Which cubic operators a lower bound can do without

Example 1: NiF(CO) (doublet), in the valence orbitals of 6-31G

NiF(CO), bent to 120°. Its nuclei are fixed at these points, in Å:
Ni 0.391 0.421 0
F −0.831 1.659 0
C −0.074 −1.276 0
O −0.379 −2.385 0
We keep 27 electrons in 18 localized ROHF/6-31G valence orbitals of the doublet, freeze 24 core electrons and leave out everything beyond the span of the intrinsic atomic orbitals (built on a minimal ANO-RCC basis, with no 4p shell on Ni). Filled in Hartree–Fock: 1 = dxz(Ni), 2 = d(Ni), 3 = dyz(Ni), 4 = d′(Ni), 5 = s(F), 6 = p(F), 7 = p′(F), 8 = pz(F), 9 = sp(C), 10 = σ(C–O), 11 = πz(C–O), 12 = π(C–O), 13 = sp(O). Half filled: 14 = d′′(Ni). Empty: 15 = s(Ni), 16 = σ*(C–O), 17 = πz*(C–O), 18 = π*(C–O).

H is the Hamiltonian in these orbitals, defined by its integrals rounded to doubles, and E₀ is its lowest doublet energy, in this finite basis and not the continuum. Energies are in millihartree, measured from the Hartree–Fock energy, rounded to −1718.65462 hartree. Hartree–Fock means the solution that our iterations reach, which need not be the lowest. Bounds are proved, rounding errors included, and other numbers are only computed. The bounds are rounded outwards, and the windows between them come from the printed numbers. A solve can stop short of its optimum, usually by under 0.1 millihartree, so two solves of the same program can differ slightly.

A lower bound L comes from a semidefinite program that writes H − L as a sum of squares, plus terms that vanish at this electron number and spin. The P, Q and G conditions supply the squares O†O in which O is a sum of terms a_p a_q (P), of terms a†_p a†_q (Q), or of terms a†_p a_q and a constant (G). The T2′ condition supplies (C + u)†(C + u) + (C + v)(C + v)†, whose three-body parts cancel. Here C is a sum of cubic terms a†_p a_q a_r, and u and v are sums of single annihilators. We take the state with S_z = S, and use the terms of T2′ that change S_z by ½. The dual program minimizes the energy over one- and two-electron density matrices that give the vanishing terms a zero mean and no allowed square a negative one. No real state need have these relaxed density matrices. A square's mean is a quadratic form in its coefficients, so each condition says that this form's matrix has no negative eigenvalue. To write it, we normal-order the terms with respect to Hartree–Fock, and count distinct products of spin-orbital operators as orthonormal.

An upper bound comes from a trial state, for which we try two or more choices of orbitals and starting point, suggested by a rough solve with T2′, and keep the most promising. Apart from the bound, we compute the state's second-order perturbation correction, from a random sample of its terms if there are too many to sum.

A selected-CI trial state of about 1.8 million determinants in localized orbitals gives E₀ ≤ −164.7, and second-order perturbation theory would lower its energy by less than 0.01. P, Q and G give E₀ ≥ −218.7, so the window between the bounds is 54.0 wide.

The whole T2′ matrix has rows for 18³ = 5832 index triples pqr. It gives E₀ ≥ −173.3, a window of 8.6. We now shrink it. Each round tries removing each of several sets of triples, solves again, and keeps the removal that loses least per triple. We stop after 11 rounds, or sooner if we have lost 40% of the whole matrix's gain or have fewer than four candidates.

The sets are built from these groups of orbitals. A group's change in occupation is the sum of |occupation − Hartree–Fock occupation| over its orbitals.
group | orbitals | change in occupation in the trial state
filled(Ni) | 1–4 | 0.118
filled(F) | 5–8 | 0.010
sp(C) | 9 | 0.032
σ(C–O) | 10, 16 | 0.038
π(C–O) | 11, 12, 17, 18 | 0.312
sp(O) | 13 | 0.005
d′′(Ni) | 14 | 0.016
s(Ni) | 15 | 0.048

Two measures of a set come from the present certificate, before any new solve. Its weight is its share of the squared coefficients of all the cubic terms. Its deletion cost is the mean that the squares would have at the relaxed density matrices, where they now vanish, if we just deleted those terms.

We consider the sets of triples with at least k indices in a union of up to k groups, for k = 1, 2 or 3. A round's candidates are those that hold between 5% and 60% of the remaining triples, counting as one any that would remove the same triples. We measure them all, or a random 50 if there are more. If there are more than eight, we try the five with the lowest ratio of deletion cost to (triples removed)^1.5, and three others at random.

Round 1, with 5832 triples. We try 8 of the 64 candidates.
set | triples | weight | deletion cost
(a) at least one index in filled(Ni) | 3088 | 45% | 44.8
(b) at least one index in sp(O) | 919 | 9.4% | 5.6
(c) at least one index in d′′(Ni) | 919 | 11% | 26.2
(d) at least two indices in filled(Ni) ∪ filled(F) | 2432 | 44% | 45.6
(e) at least two indices in filled(F) ∪ sp(O) | 1100 | 25% | 2.8
(f) at least two indices in filled(F) ∪ s(Ni) | 1100 | 22% | 5.5
(g) all three indices in filled(Ni) ∪ filled(F) ∪ sp(O) | 729 | 18% | 20.4
(h) all three indices in filled(Ni) ∪ σ(C–O) ∪ π(C–O) | 1000 | 41% | 94.5
Losses (here and below, from the unrounded bounds), smallest first: (g) 1.3, (f) 1.7, (e) 2.4, (b) 5.4, (c) 8.0, (d) 9.1, (h) 25.7, (a) 25.8.
We remove (f), which leaves E₀ ≥ −175.0, a window of 10.3.

Round 2, with 4732 triples. We try 8 of the 58 candidates.
set | triples | weight | deletion cost
(a) at least one index in filled(F) | 2028 | 6.5% | 1.7
(b) at least one index in σ(C–O) | 1586 | 27% | 34.3
(c) at least one index in π(C–O) | 2788 | 56% | 94.4
(d) at least two indices in filled(Ni) ∪ filled(F) | 1600 | 21% | 40.3
(e) at least two indices in filled(F) ∪ sp(O) | 340 | 9.2% | 2.5
(f) at least two indices in sp(C) ∪ π(C–O) | 1100 | 43% | 79.0
(g) all three indices in filled(Ni) ∪ σ(C–O) ∪ d′′(Ni) | 343 | 18% | 19.7
(h) all three indices in filled(F) ∪ sp(C) ∪ π(C–O) | 425 | 18% | 45.5
Losses, smallest first: (a) 2.8, (e) 2.8, (g) 5.9, (h) 10.5, (d) 11.1, (b) 22.2, (f) 30.4, (c) 39.1.
We remove (a), which leaves E₀ ≥ −177.7, a window of 13.0.

Round 3, with 2704 triples. We try 8 of the 53 candidates.
set | triples | weight | deletion cost
(a) at least one index in sp(C) | 544 | 11% | 17.7
(b) at least one index in σ(C–O) | 1010 | 28% | 33.3
(c) at least one index in sp(O) | 544 | 12% | 6.4
(d) at least one index in d′′(Ni) | 544 | 7.6% | 23.8
(e) at least one index in s(Ni) | 507 | 21% | 12.7
(f) at least two indices in filled(Ni) ∪ d′′(Ni) | 800 | 24% | 21.8
(g) at least two indices in σ(C–O) ∪ π(C–O) | 1080 | 60% | 85.1
(h) all three indices in π(C–O) ∪ sp(O) ∪ s(Ni) | 200 | 25% | 45.0
Losses, smallest first: (h) 7.6, (c) 9.5, (d) 9.7, (e) 12.3, (f) 12.4, (a) 19.6, (b) 21.1, (g) 30.3.
We remove (f), which leaves E₀ ≥ −190.1, a window of 25.4.

Round 4, with 1904 triples. We try 8 of the 49 candidates.
set | triples | weight | deletion cost
(a) at least one index in filled(Ni) | 960 | 39% | 15.6
(b) at least one index in sp(O) | 469 | 15% | 6.1
(c) at least one index in d′′(Ni) | 240 | 1.7% | 1.3
(d) at least one index in s(Ni) | 432 | 14% | 10.1
(e) at least two indices in filled(Ni) ∪ sp(O) | 232 | 12% | 2.3
(f) all three indices in π(C–O) ∪ s(Ni) | 112 | 18% | 35.1
(g) all three indices in sp(C) ∪ π(C–O) ∪ d′′(Ni) | 200 | 20% | 38.8
(h) all three indices in σ(C–O) ∪ π(C–O) ∪ s(Ni) | 324 | 39% | 58.4
Losses, smallest first: (c) 2.4, (e) 3.0, (f) 7.3, (b) 9.2, (d) 9.2, (g) 10.8, (a) 13.4, (h) 15.0.
We remove (c), which leaves E₀ ≥ −192.6, a window of 27.9.

Of the 45.4 that the whole matrix gains over P, Q and G, 46% of the triples keep 90% and 29% of the triples keep 57%.

Example 2: CuF(CO)⁺ (doublet), in the valence orbitals of 6-31G

The definitions and methods carry over from above, with every symbol now referring to this example.

CuF(CO)⁺, linear at the metal. Its nuclei are fixed at these points, in Å:
Cu 0 0 0.357
F 0 0 2.037
C 0 0 −1.393
O 0 0 −2.543
We keep 27 electrons in 18 localized ROHF/6-31G valence orbitals of the doublet, freeze 24 core electrons and leave out everything beyond the span of the intrinsic atomic orbitals (built on a minimal ANO-RCC basis, with no 4p shell on Cu). Filled in Hartree–Fock: 1 = dyz(Cu), 2 = dxz(Cu), 3 = dxy(Cu), 4 = dx²−y²(Cu), 5 = s(F), 6 = pz(F), 7 = px(F), 8 = py(F), 9 = sp(C), 10 = σ(C–O), 11 = πx(C–O), 12 = πy(C–O), 13 = sp(O). Half filled: 14 = dz²(Cu). Empty: 15 = s(Cu), 16 = σ*(C–O), 17 = πx*(C–O), 18 = πy*(C–O).

Energies are in millihartree, measured from the Hartree–Fock energy, rounded to −1850.47546 hartree.

A selected-CI trial state of about 200,000 determinants in localized orbitals gives E₀ ≤ −155.0, and second-order perturbation theory would lower its energy by less than 0.01. P, Q and G give E₀ ≥ −181.7, so the window between the bounds is 26.7 wide.

The whole T2′ matrix has rows for 18³ = 5832 index triples pqr. It gives E₀ ≥ −156.8, a window of 1.8. We now shrink it.

The sets are built from these groups of orbitals.
group | orbitals | change in occupation in the trial state
filled(Cu) | 1–4 | 0.006
filled(F) | 5–8 | 0.011
sp(C) | 9 | 0.020
σ(C–O) | 10, 16 | 0.039
π(C–O) | 11, 12, 17, 18 | 0.294
sp(O) | 13 | 0.006
dz²(Cu) | 14 | 0.005
s(Cu) | 15 | 0.012

We consider the sets of triples with at least k indices in a union of up to k groups, for k = 1, 2 or 3.

Round 1, with 5832 triples. We try 8 of the 64 candidates.
set | triples | weight | deletion cost
(a) at least one index in filled(Cu) | 3088 | 40% | 4.4
(b) at least one index in filled(F) | 3088 | 34% | 4.7
(c) at least one index in σ(C–O) | 1736 | 12% | 35.9
(d) at least one index in dz²(Cu) | 919 | 28% | 7.9
(e) all three indices in filled(Cu) ∪ filled(F) | 512 | 9.9% | 0.52
(f) at least two indices in filled(Cu) ∪ filled(F) | 2432 | 59% | 6.0
(g) all three indices in filled(Cu) ∪ filled(F) ∪ sp(C) | 729 | 16% | 1.5
(h) all three indices in filled(Cu) ∪ filled(F) ∪ sp(O) | 729 | 11% | 0.64
Losses (here and below, from the unrounded bounds), smallest first: (e) 0.08, (h) 0.13, (g) 0.20, (f) 1.5, (b) 2.3, (a) 3.4, (d) 3.8, (c) 14.1.
We remove (e), which leaves E₀ ≥ −156.9, a window of 1.9.

Round 2, with 5320 triples. We try 8 of the 59 candidates.
set | triples | weight | deletion cost
(a) at least one index in filled(Cu) | 2640 | 39% | 5.1
(b) at least one index in filled(F) | 2640 | 27% | 5.1
(c) at least two indices in filled(Cu) ∪ filled(F) | 1920 | 54% | 6.3
(d) at least two indices in filled(Cu) ∪ σ(C–O) | 1256 | 38% | 18.4
(e) all three indices in filled(Cu) ∪ π(C–O) | 448 | 10% | 42.3
(f) at least two indices in filled(Cu) ∪ dz²(Cu) | 844 | 42% | 5.1
(g) at least two indices in filled(F) ∪ sp(O) | 844 | 24% | 4.3
(h) at least two indices in filled(F) ∪ s(Cu) | 844 | 24% | 4.1
Losses, smallest first: (h) 1.2, (c) 1.4, (f) 1.6, (g) 1.9, (b) 2.3, (e) 2.6, (a) 3.3, (d) 7.6.
We remove (c), which leaves E₀ ≥ −158.3, a window of 3.3.

Round 3, with 3400 triples. We try 8 of the 60 candidates.
set | triples | weight | deletion cost
(a) at least one index in filled(Cu) | 1200 | 11% | 2.4
(b) at least one index in dz²(Cu) | 727 | 11% | 3.6
(c) at least one index in s(Cu) | 727 | 34% | 5.5
(d) at least two indices in filled(Cu) ∪ dz²(Cu) | 268 | 1.7% | 2.0
(e) at least two indices in filled(F) ∪ dz²(Cu) | 268 | 3.7% | 1.9
(f) at least two indices in π(C–O) ∪ sp(O) | 1100 | 60% | 76.1
(g) all three indices in filled(Cu) ∪ π(C–O) ∪ dz²(Cu) | 425 | 16% | 42.6
(h) all three indices in sp(C) ∪ σ(C–O) ∪ π(C–O) | 343 | 33% | 78.1
Losses, smallest first: (e) 1.3, (d) 1.4, (a) 2.6, (g) 4.0, (b) 4.7, (c) 5.7, (h) 14.4, (f) 15.4.
We remove (a), which leaves E₀ ≥ −160.9, a window of 5.9.

Round 4, with 2200 triples. We try 8 of the 54 candidates.
set | triples | weight | deletion cost
(a) at least one index in filled(F) | 1200 | 8.8% | 1.6
(b) at least one index in dz²(Cu) | 499 | 12% | 2.4
(c) at least one index in s(Cu) | 499 | 33% | 4.7
(d) at least two indices in filled(F) ∪ σ(C–O) | 536 | 23% | 15.1
(e) at least two indices in filled(F) ∪ dz²(Cu) | 256 | 5.1% | 1.6
(f) at least two indices in filled(F) ∪ s(Cu) | 256 | 6.4% | 2.1
(g) at least two indices in sp(C) ∪ σ(C–O) | 324 | 32% | 21.0
(h) at least two indices in π(C–O) ∪ sp(O) | 800 | 58% | 72.5
Losses, smallest first: (f) 1.5, (a) 1.8, (e) 2.0, (b) 4.4, (c) 5.7, (d) 7.5, (g) 9.4, (h) 14.9.
We remove (a), which leaves E₀ ≥ −162.7, a window of 7.7.

Round 5, with 1000 triples. We try 8 of the 43 candidates.
set | triples | weight | deletion cost
(a) at least one index in sp(O) | 271 | 19% | 6.5
(b) at least one index in dz²(Cu) | 271 | 8.3% | 1.5
(c) at least one index in s(Cu) | 271 | 35% | 3.8
(d) at least two indices in π(C–O) ∪ s(Cu) | 500 | 50% | 72.3
(e) at least two indices in sp(O) ∪ dz²(Cu) | 104 | 15% | 2.9
(f) at least two indices in dz²(Cu) ∪ s(Cu) | 104 | 4.3% | 1.9
(g) all three indices in sp(C) ∪ σ(C–O) ∪ s(Cu) | 64 | 21% | 11.2
(h) all three indices in π(C–O) ∪ dz²(Cu) ∪ s(Cu) | 216 | 35% | 43.7
Losses, smallest first: (e) 2.8, (f) 2.9, (b) 3.8, (g) 4.5, (h) 4.8, (c) 5.5, (a) 6.9, (d) 14.6.
We remove (b), which leaves E₀ ≥ −166.4, a window of 11.4.

Round 6, with 729 triples. We try 8 of the 29 candidates.
set | triples | weight | deletion cost
(a) at least one index in sp(C) | 217 | 20% | 11.6
(b) at least one index in σ(C–O) | 386 | 34% | 32.1
(c) at least two indices in π(C–O) | 304 | 49% | 57.3
(d) at least one index in sp(O) | 217 | 19% | 5.8
(e) at least one index in s(Cu) | 217 | 29% | 3.2
(f) all three indices in sp(C) ∪ π(C–O) | 125 | 33% | 36.9
(g) all three indices in π(C–O) ∪ sp(O) | 125 | 33% | 33.8
(h) at least two indices in sp(O) ∪ s(Cu) | 92 | 16% | 3.1
Losses, smallest first: (h) 2.5, (g) 3.4, (e) 3.9, (d) 5.8, (f) 6.5, (a) 9.3, (c) 10.5, (b) 11.8.
We remove (e), which leaves E₀ ≥ −170.3, a window of 15.3.

Of the 24.9 that the whole matrix gains over P, Q and G, 91% of the triples keep 100%, 58% of the triples keep 94% and 8.8% of the triples keep 46%.

Example 3: Ni(CO)O⁻ with its Ni–C bond stretched to 4.55 Å (doublet), in the valence orbitals of 6-31G

The definitions and methods carry over from above, with every symbol now referring to this example.

Ni(CO)O⁻, bent to 120°, with its Ni–C bond stretched from 1.76 to 4.55 Å. Its nuclei are fixed at these points, in Å:
Ni 0.514 −1.245 0
C −0.497 3.191 0
O3 −0.752 4.312 0
O4 −0.674 −2.347 0
We keep 27 electrons in 18 localized ROHF/6-31G valence orbitals of the doublet, freeze 24 core electrons and leave out everything beyond the span of the intrinsic atomic orbitals (built on a minimal ANO-RCC basis, with no 4p shell on Ni). Filled in Hartree–Fock: 1 = d(Ni), 2 = dx²−y²(Ni), 3 = d′(Ni), 4 = sd(Ni), 5 = σ(Ni–O4), 6 = sp(C), 7 = σ(C–O3), 8 = π(C–O3), 9 = πz(C–O3), 10 = sp(O3), 11 = s(O4), 12 = p(O4), 13 = pz(O4). Half filled: 14 = d′′(Ni). Empty: 15 = σ*(Ni–O4), 16 = σ*(C–O3), 17 = π*(C–O3), 18 = πz*(C–O3).

Energies are in millihartree, measured from the Hartree–Fock energy, rounded to −1693.95939 hartree.

A selected-CI trial state of about 100,000 determinants in natural orbitals gives E₀ ≤ −206.7, and second-order perturbation theory would lower its energy by less than 0.01. P, Q and G give E₀ ≥ −230.7, so the window between the bounds is 24.0 wide.

The whole T2′ matrix has rows for 18³ = 5832 index triples pqr. It gives E₀ ≥ −208.6, a window of 1.9. We now shrink it.

The sets are built from these groups of orbitals.
group | orbitals | change in occupation in the trial state
filled(Ni) | 1–4 | 0.098
σ(Ni–O4) | 5, 15 | 0.427
sp(C) | 6 | 0.036
σ(C–O3) | 7, 16 | 0.036
π(C–O3) | 8, 9, 17, 18 | 0.238
sp(O3) | 10 | 0.004
filled(O4) | 11–13 | 0.022
d′′(Ni) | 14 | 0.003

We consider the sets of triples with at least k indices in a union of up to k groups, for k = 1, 2 or 3.

Round 1, with 5832 triples. We try 8 of the 70 candidates.
set | triples | weight | deletion cost
(a) at least one index in σ(C–O3) | 1736 | 23% | 31.6
(b) at least one index in π(C–O3) | 3088 | 32% | 68.0
(c) at least one index in sp(O3) | 919 | 8.3% | 5.3
(d) at least two indices in sp(C) ∪ filled(O4) | 736 | 20% | 18.3
(e) at least two indices in σ(C–O3) ∪ filled(O4) | 1100 | 24% | 22.8
(f) at least two indices in π(C–O3) ∪ sp(O3) | 1100 | 32% | 65.2
(g) at least two indices in π(C–O3) ∪ filled(O4) | 1960 | 40% | 72.0
(h) at least two indices in sp(O3) ∪ filled(O4) | 736 | 19% | 8.3
Losses (here and below, from the unrounded bounds), smallest first: (h) 0.75, (d) 1.4, (c) 3.5, (e) 5.7, (g) 9.1, (f) 9.9, (a) 11.7, (b) 12.6.
We remove (h), which leaves E₀ ≥ −209.3, a window of 2.6.

Round 2, with 5096 triples. We try 8 of the 65 candidates.
set | triples | weight | deletion cost
(a) at least one index in filled(Ni) | 2896 | 42% | 84.7
(b) at least one index in σ(C–O3) | 1640 | 24% | 28.0
(c) at least one index in π(C–O3) | 2896 | 30% | 61.7
(d) at least one index in filled(O4) | 1764 | 7.9% | 6.0
(e) at least two indices in filled(Ni) ∪ d′′(Ni) | 1100 | 43% | 19.6
(f) all three indices in filled(Ni) ∪ σ(Ni–O4) ∪ sp(C) | 343 | 39% | 66.3
(g) all three indices in filled(Ni) ∪ σ(Ni–O4) ∪ d′′(Ni) | 343 | 48% | 27.6
(h) all three indices in sp(C) ∪ σ(C–O3) ∪ π(C–O3) | 343 | 30% | 55.1
Losses, smallest first: (d) 2.1, (f) 5.0, (g) 5.0, (e) 5.3, (a) 6.4, (b) 11.7, (c) 12.8, (h) 13.0.
We remove (d), which leaves E₀ ≥ −211.4, a window of 4.7.

Round 3, with 3332 triples. We try 8 of the 55 candidates.
set | triples | weight | deletion cost
(a) at least one index in σ(Ni–O4) | 1172 | 29% | 14.6
(b) at least one index in σ(C–O3) | 1172 | 39% | 27.9
(c) at least one index in sp(O3) | 588 | 17% | 4.6
(d) at least two indices in filled(Ni) ∪ σ(Ni–O4) | 1188 | 19% | 24.0
(e) at least two indices in filled(Ni) ∪ sp(C) | 875 | 28% | 30.8
(f) at least two indices in filled(Ni) ∪ d′′(Ni) | 875 | 19% | 7.0
(g) all three indices in filled(Ni) ∪ σ(Ni–O4) ∪ sp(C) | 343 | 20% | 26.1
(h) all three indices in σ(C–O3) ∪ π(C–O3) ∪ d′′(Ni) | 343 | 29% | 49.9
Losses, smallest first: (f) 3.9, (g) 4.1, (c) 4.2, (a) 4.6, (d) 4.8, (e) 5.2, (h) 8.6, (b) 12.2.
We remove (a), which leaves E₀ ≥ −216.1, a window of 9.4.

Round 4, with 2160 triples. We try 8 of the 44 candidates.
set | triples | weight | deletion cost
(a) at least two indices in filled(Ni) | 496 | 0.9% | 0.80
(b) at least two indices in filled(Ni) ∪ sp(O3) | 688 | 1.0% | 0.80
(c) all three indices in filled(Ni) ∪ d′′(Ni) | 125 | 0.5% | 0.05
(d) at least two indices in filled(Ni) ∪ d′′(Ni) | 725 | 1.3% | 0.41
(e) at least two indices in π(C–O3) ∪ d′′(Ni) | 725 | 49% | 54.7
(f) all three indices in filled(Ni) ∪ σ(C–O3) ∪ π(C–O3) | 1000 | 50% | 50.6
(g) all three indices in filled(Ni) ∪ sp(O3) ∪ d′′(Ni) | 200 | 0.6% | 0.09
(h) all three indices in sp(C) ∪ π(C–O3) ∪ d′′(Ni) | 216 | 29% | 35.5
Losses, smallest first: (c) 0.03, (g) 0.05, (a) 0.44, (b) 0.44, (d) 0.54, (h) 5.8, (e) 9.1, (f) 9.2.
We remove (c), which leaves E₀ ≥ −216.1, a window of 9.4.

Round 5, with 2035 triples. We try 8 of the 40 candidates.
set | triples | weight | deletion cost
(a) at least two indices in filled(Ni) | 384 | 0.6% | 0.36
(b) at least one index in d′′(Ni) | 405 | 2.2% | 0.35
(c) at least two indices in filled(Ni) ∪ sp(C) | 613 | 20% | 6.9
(d) at least two indices in filled(Ni) ∪ sp(O3) | 576 | 0.7% | 0.36
(e) at least two indices in filled(Ni) ∪ d′′(Ni) | 600 | 0.8% | 0.42
(f) at least two indices in σ(C–O3) ∪ π(C–O3) | 972 | 77% | 62.1
(g) at least two indices in σ(C–O3) ∪ sp(O3) | 260 | 30% | 13.8
(h) all three indices in π(C–O3) ∪ sp(O3) | 112 | 16% | 29.9
Losses, smallest first: (b) 0.36, (d) 0.41, (a) 0.41, (e) 0.52, (c) 1.7, (h) 3.0, (g) 5.9, (f) 14.3.
We remove (d), which leaves E₀ ≥ −216.5, a window of 9.8.

Round 6, with 1459 triples. We try 8 of the 35 candidates.
set | triples | weight | deletion cost
(a) at least one index in filled(Ni) | 756 | 1.4% | 0.05
(b) at least one index in σ(C–O3) | 716 | 59% | 27.9
(c) at least one index in d′′(Ni) | 381 | 1.2% | 0.05
(d) at least two indices in filled(Ni) ∪ σ(C–O3) | 428 | 25% | 12.7
(e) at least two indices in filled(Ni) ∪ d′′(Ni) | 192 | 0.0% | 0.05
(f) at least two indices in π(C–O3) ∪ d′′(Ni) | 712 | 51% | 52.3
(g) all three indices in filled(Ni) ∪ π(C–O3) ∪ sp(O3) | 304 | 16% | 28.7
(h) all three indices in σ(C–O3) ∪ π(C–O3) ∪ d′′(Ni) | 342 | 51% | 48.7
Losses, smallest first: (e) 0.08, (c) 0.09, (a) 0.14, (g) 2.9, (d) 5.5, (f) 8.7, (h) 8.8, (b) 11.6.
We remove (a), which leaves E₀ ≥ −216.6, a window of 9.9.

Round 7, with 703 triples. We try 8 of the 27 candidates.
set | triples | weight | deletion cost
(a) at least one index in sp(C) | 214 | 39% | 15.3
(b) at least one index in σ(C–O3) | 380 | 59% | 28.1
(c) at least one index in sp(O3) | 192 | 18% | 4.1
(d) at least one index in d′′(Ni) | 213 | 0.6% | 0.00
(e) all three indices in σ(C–O3) ∪ π(C–O3) | 216 | 51% | 48.8
(f) at least two indices in sp(O3) ∪ d′′(Ni) | 66 | 0.1% | 0.00
(g) all three indices in sp(C) ∪ σ(C–O3) ∪ d′′(Ni) | 63 | 19% | 10.2
(h) all three indices in sp(C) ∪ π(C–O3) ∪ sp(O3) | 200 | 41% | 36.7
Losses, smallest first: (d) 0.08, (f) 0.08, (g) 2.6, (c) 4.2, (h) 7.1, (a) 8.6, (e) 8.7, (b) 11.5.
We remove (d), which leaves E₀ ≥ −216.7, a window of 10.0.

Round 8, with 490 triples. We try 8 of the 15 candidates.
set | triples | weight | deletion cost
(a) at least one index in sp(C) | 166 | 39% | 15.3
(b) at least one index in σ(C–O3) | 290 | 59% | 28.3
(c) all three indices in π(C–O3) | 64 | 12% | 25.0
(d) at least one index in sp(O3) | 147 | 18% | 4.2
(e) at least two indices in sp(C) ∪ σ(C–O3) | 162 | 47% | 19.5
(f) at least two indices in σ(C–O3) ∪ sp(O3) | 140 | 27% | 13.7
(g) all three indices in π(C–O3) ∪ sp(O3) | 112 | 16% | 28.5
(h) all three indices in sp(C) ∪ σ(C–O3) ∪ sp(O3) | 54 | 30% | 13.5
Losses, smallest first: (c) 1.8, (g) 2.9, (h) 3.0, (d) 4.1, (f) 5.6, (e) 6.6, (a) 8.5, (b) 11.4.
We remove (g), which leaves E₀ ≥ −219.6, a window of 12.9.

Of the 22.1 that the whole matrix gains over P, Q and G, 87% of the triples keep 97% and 6.5% of the triples keep 50%.